Building a superpotential for a Coulomb-plus-square-root potential for strangeonium, one function at a time

In the continuum in three dimensions, H = −2∇² + V(r), in GeV and GeV⁻¹, for two quarks of mass 0.5, with V(r) = −0.2/r + 0.7√r. Bound the lowest level E with ℓ = 2 and with ℓ = 4 by factorizing H. Errors are relative to the kinetic energy.

Bounds are rounded outwards (lower ones down, upper ones up). Errors come from the printed numbers, unless stated otherwise.

For ℓ = 2 and any φ(r), let A = d/dr − 3/r + φ. On reduced radial functions H = 2A†A + L, where L = V + 2(φ′ + 6φ/r − φ²), so E ≥ inf L (Barta), as A†A ≥ 0. If the solution of Au = 0 has a finite norm and energy, it gives the upper bound ⟨L⟩. Maximizing inf L is a convex problem. Of 28 candidate terms, each step adds the one that does best and can be rounded and proved in interval arithmetic, with near ties going to the shorter formula. A few of the others, picked by rank, are compared with it, using unrounded and uncertified optima. The tables give each step's bounds, L at a few radii, and the time to round and prove the lower bound. Errors are measured from the middle of the node count's interval.

1. Alone, a constant leaves an error of 18%. Using 1/(20 + r) instead would make it 1.4 times as large, and using e^(−0.05r) instead would make it 1.6 times as large. With φ = 0.5, L = 5.8/r − 0.5 + 0.7√r ≥ 2.176, tightest at r ≈ 6.5. Here u = r³ exp(−0.5r).
2. Adding e^(−0.1r) removes 98% of the error. That gain would be 98% as large with r/(400 + r²), 96% with r/√(100 + r²) and under 1% with 1/r. With φ = 0.882 − 0.793e^(−0.1r), L = 10.384/r − 1.555848 + 0.7√r − 9.516e^(−0.1r)/r + 2.956304e^(−0.1r) − 1.257698e^(−0.2r) ≥ 2.2618, tightest at r ≈ 4.3 and 8.4. Here u = r³ exp(−0.882r − 7.93e^(−0.1r)).
3. Adding r e^(−0.0025r²) removes 60% of the error. That gain would be 61% as large with r/(400 + r²), 20% with 1/(20 + r) and under 1% with 1/r. With φ = 1.087 − 1.009e^(−0.1r) − 0.01571r e^(−0.0025r²), L = 12.844/r − 2.363138 + 0.7√r − 0.21994e^(−0.0025r²) + 0.06830708r e^(−0.0025r²) + 0.0001571r²e^(−0.0025r²) − 0.0004936082r²e^(−0.005r²) − 12.108e^(−0.1r)/r + 4.588932e^(−0.1r) − 0.06340556r e^(−0.0025r(40 + r)) − 2.036162e^(−0.2r) ≥ 2.26269, tightest at r ≈ 4.5 and 8.1.
4. Adding r e^(−0.04r²) removes 58% of the error. That gain would be 26% as large with r^(1/4). With φ = 1.078 − 1.014e^(−0.1r) − 0.01428r e^(−0.0025r²) + 0.00263r e^(−0.04r²), φ′ = 0.1014e^(−0.1r) + 0.0000714(r² − 200)e^(−0.0025r²) + 0.0001052(25 − 2r²)e^(−0.04r²) and L ≥ 2.26303, tightest at r ≈ 7.5.
5. Adding r e^(−0.5r) removes 45% of the error. That gain would be 95% as large with r/(4 + r²). With φ = 1.06 − 1.001e^(−0.1r) − 0.012617r e^(−0.0025r²) + 0.0027r e^(−0.04r²) + 0.00524r e^(−0.5r), φ′ = 0.1001e^(−0.1r) + 0.000063085(r² − 200)e^(−0.0025r²) + 0.000108(25 − 2r²)e^(−0.04r²) + 0.00262(2 − r)e^(−0.5r) and L ≥ 2.26314, tightest at r ≈ 3.8, 6.7 and 11.

A validated node count gives 2.263272109 < E < 2.263272110, with a kinetic energy near 0.472.
step | lower | error | upper | error | L(2) | L(4.8) | L(6.8) | L(9.1) | L(10) | time
1 | 2.176 | 18% | 2.286 | 4.8% | 3.390 | 2.242 | 2.178 | 2.249 | 2.294 | 8 ms
2 | 2.2618 | 0.31% | 2.263293 | 0.0044% | 2.3079 | 2.2621 | 2.2625 | 2.2622 | 2.2634 | 40 ms
3 | 2.26269 | 0.12% | 2.2632752 | 0.00065% | 2.2978 | 2.26275 | 2.26284 | 2.26287 | 2.26336 | 0.1 s
4 | 2.26303 | 0.051% | 2.26327248 | 0.000078% | 2.2750 | 2.26344 | 2.26308 | 2.26315 | 2.26325 | 0.2 s
5 | 2.26314 | 0.028% | 2.26327248 | 0.000078% | 2.2758 | 2.26323 | 2.26315 | 2.26321 | 2.26317 | 0.3 s

Refitting without one term multiplies the final unrounded error by 15 (a constant), 15 (e^(−0.1r)), 2.0 (r e^(−0.0025r²)), 4.3 (r e^(−0.04r²)) and 1.9 (r e^(−0.5r)). At step 5 the dual optimum (uncertified), the lowest-energy distribution that these terms can't rule out, puts probabilities 0.18, 0.63 and 0.19 at r ≈ 3.77, 6.71 and 10.8. Its ⟨r⟩ ≈ 6.96 and ⟨V⟩ ≈ 1.79 compare with the true 6.95 and 1.79.

For ℓ = 4, L = V + 2(φ′ + 10φ/r − φ²).

1. Alone, a constant leaves an error of 12%. Using 1/(50 + r) instead would make it 1.3 times as large, and using e^(−0.02r) instead would make it 1.3 times as large. With φ = 0.5, L = 9.8/r − 0.5 + 0.7√r ≥ 2.688, tightest at r ≈ 9.2. Here u = r⁵ exp(−0.5r).
2. Adding 1/(20 + r) removes 99% of the error. That gain would be 99% as large with r/√(400 + r²). With φ = 1.4375 − 27.308/(20 + r), L = 28.55/r − 4.1328125 + 0.7√r − 546.16/(r(20 + r)) + 157.021/(20 + r) − 1436.837728/(20 + r)² ≥ 2.75265, tightest at r ≈ 6.8 and 12. Here u = r⁵ (20 + r)^(27.308) exp(−1.4375r).
3. Adding r e^(−0.0025r²) removes 35% of the error. That gain would be 89% as large with r/(400 + r²). With φ = 1.47 − 27.91/(20 + r) − 0.001556r e^(−0.0025r²), φ′ = 27.91/(20 + r)² + 0.00000778(r² − 200)e^(−0.0025r²) and L ≥ 2.75279, tightest at r ≈ 7.8 and 12.

A validated node count gives 2.75305511 < E < 2.75305512, with a kinetic energy near 0.563.
step | lower | error | upper | error | L(5) | L(7.6) | L(10) | L(13) | L(20) | time
1 | 2.688 | 12% | 2.776 | 4.1% | 3.025 | 2.719 | 2.694 | 2.778 | 3.120 | 8 ms
2 | 2.75265 | 0.072% | 2.7530577 | 0.00046% | 2.75505 | 2.75275 | 2.75280 | 2.75293 | 2.7700 | 50 ms
3 | 2.75279 | 0.047% | 2.7530563 | 0.00021% | 2.75733 | 2.75280 | 2.75289 | 2.75281 | 2.75969 | 0.1 s

At step 3 the dual optimum (uncertified), the lowest-energy distribution that these terms can't rule out, puts probabilities 0.517 and 0.483 at r ≈ 7.71 and 12.7. Its ⟨r⟩ ≈ 10.1 and ⟨V⟩ ≈ 2.19 compare with the true 10.1 and 2.19.

These factorizations alone put the excitation energy between 0.48951 and 0.48992.